Sharing out the kinetic energy in H₈⁷⁺ as a hexagonal bipyramid

Nuclei 1–6 (charge 1) are at height z = 0, 1.2 from the z axis, at azimuths 0°, 60°, …, 300°; nucleus 7 (charge 1) is at (0,0,1.2); nucleus 8 (charge 1) is at (0,0,−1.2). They are held fixed. An electron in ℝ³, at distances r₁, …, r₈ from them, has H = −½Δ − 1/r₁ − … − 1/r₈ in atomic units. How well do fragments of fewer than 8 nuclei bound its ground energy E from below?

Bounds are rounded outwards (lower ones down, upper ones up). Gaps, and the percentages of them closed, come from the printed bounds.

The point group D₆h makes the sites within {1–6} and {7,8} equivalent. The distances are
site | to 1 | to 2 | to 3 | to 4 | to 5 | to 6 | to 7 | to 8
1 | 0 | 1.2 | 2.08 | 2.4 | 2.08 | 1.2 | 1.70 | 1.70
7 | 1.70 | 1.70 | 1.70 | 1.70 | 1.70 | 1.70 | 0 | 2.4

If H is an average of Hamiltonians with charges on fewer sites, E is at least the average of their ground energies, since H's ground state is a trial state for each of these fragments. If each fragment's weight is shared among its images under D₆h, it's enough to match the total charges 6 on {1–6} and 2 on {7,8}. Single atoms do best with charge 8 each and the weights 3/4 and 1/4, which gives E ≥ −32. For more sites, a search with linear programs picks weights, and charges in steps of 0.5. Beyond pairs it skips some sets of sites, favouring the most spread out. Pairs are certified in spheroidal coordinates, larger fragments by Birman–Schwinger.

With nearest-neighbour pairs:
−½Δ − 4/r₁ − 4/r₂ (sites 1.2 apart) ≥ −11.79, weight 1/2
−½Δ − 4/r₁ − 4/r₇ (sites 1.70 apart) ≥ −10.47, weight 1/2
The charges add up: (1/2)(8) + (1/2)(4) = 6 on {1–6}; (1/2)(4) = 2 on {7,8}. So E ≥ −(1/2)(11.79) − (1/2)(10.47) ≥ −11.13.

With all pairs:
−½Δ − 4/r₁ − 4/r₄ (sites 2.4 apart) ≥ −9.68, weight 3/4
−½Δ − 4/r₇ − 4/r₈ (sites 2.4 apart) ≥ −9.68, weight 1/4
The charges add up: (3/4)(8) = 6 on {1–6}; (1/4)(8) = 2 on {7,8}. So E ≥ −(3/4)(9.68) − (1/4)(9.68) ≥ −9.68.

With triples:
−½Δ − 2.5/r₁ − 2.5/r₃ − 2.5/r₅ (sites 2.08, 2.08, 2.08 apart) ≥ −5.85, weight 5/9
−½Δ − 3/r₁ − 3/r₃ − 3/r₅ ≥ −7.63, weight 1/9
−½Δ − 2.5/r₁ − 3/r₇ − 3/r₈ (sites 1.70, 1.70, 2.4 apart) ≥ −7.44, weight 1/3
The charges add up: (5/9)(7.5) + (1/9)(9) + (1/3)(2.5) = 6 on {1–6}; (1/3)(6) = 2 on {7,8}. So E ≥ −(5/9)(5.85) − (1/9)(7.63) − (1/3)(7.44) ≥ −6.58.

With quadruples:
−½Δ − 2/r₁ − 2/r₃ − 2/r₅ − 1.5/r₇ (sites 2.08, 2.08, 1.70, 2.08, 1.70, 1.70 apart) ≥ −5.41, weight 4/5
−½Δ − 2.5/r₁ − 2.5/r₃ − 2.5/r₅ − 2.5/r₇ ≥ −7.94, weight 2/25
−½Δ − 2.5/r₁ − 2.5/r₄ − 2.5/r₇ − 2.5/r₈ (sites 2.4, 1.70, 1.70, 1.70, 1.70, 2.4 apart) ≥ −7.74, weight 3/25
The charges add up: (4/5)(6) + (2/25)(7.5) + (3/25)(5) = 6 on {1–6}; (4/5)(1.5) + (2/25)(2.5) + (3/25)(5) = 2 on {7,8}. So E ≥ −(4/5)(5.41) − (2/25)(7.94) − (3/25)(7.74) ≥ −5.90.

All 8 nuclei together, with 20 Sturmian shells each, give −5.42004 ≤ E ≤ −5.41914 in 2.5 s. Gaps are measured from −5.41914.
fragments | site sets tried | lower | gap/(−E) | previous gap closed | added time
atoms | 2 | −32 | 490% | – | –
nearest-neighbour pairs | 2 | −11.13 | 105% | 79% | 90 ms
all pairs | 5 | −9.68 | 79% | 25% | 0.1 s
triples | 4 | −6.58 | 21% | 73% | 8.2 s
quadruples | 5 | −5.90 | 8.9% | 59% | 10 s

By weight, the chosen pairs are 2.40 apart, against 1.77 over all 28 pairs. Searching again without one pair and its equivalents takes −9.68 to −10.08 for {7,8} and −9.89 for {1,4}. The pair bound lets each fragment choose its own state, with these uncertified moments:
state | ⟨−½Δ⟩ | ⟨1/r⟩ at 1–6 | ⟨1/r⟩ at 7,8
{1,4}, charges 4, 4 | 7.93 | 2.20 | –
{7,8}, charges 4, 4 | 7.93 | – | 2.20
all 8 | 0.96 | 0.809 | 0.764
On average they pay 7.93 of kinetic energy for 17.6 of attraction, where the real state pays 0.96 for 6.4.

The nuclei repel by at least 16.62, so the −11.13 from nearest-neighbour pairs, unlike the atoms' bound, puts this geometry above −0.5, the energy of hydrogen and 7 distant bare nuclei.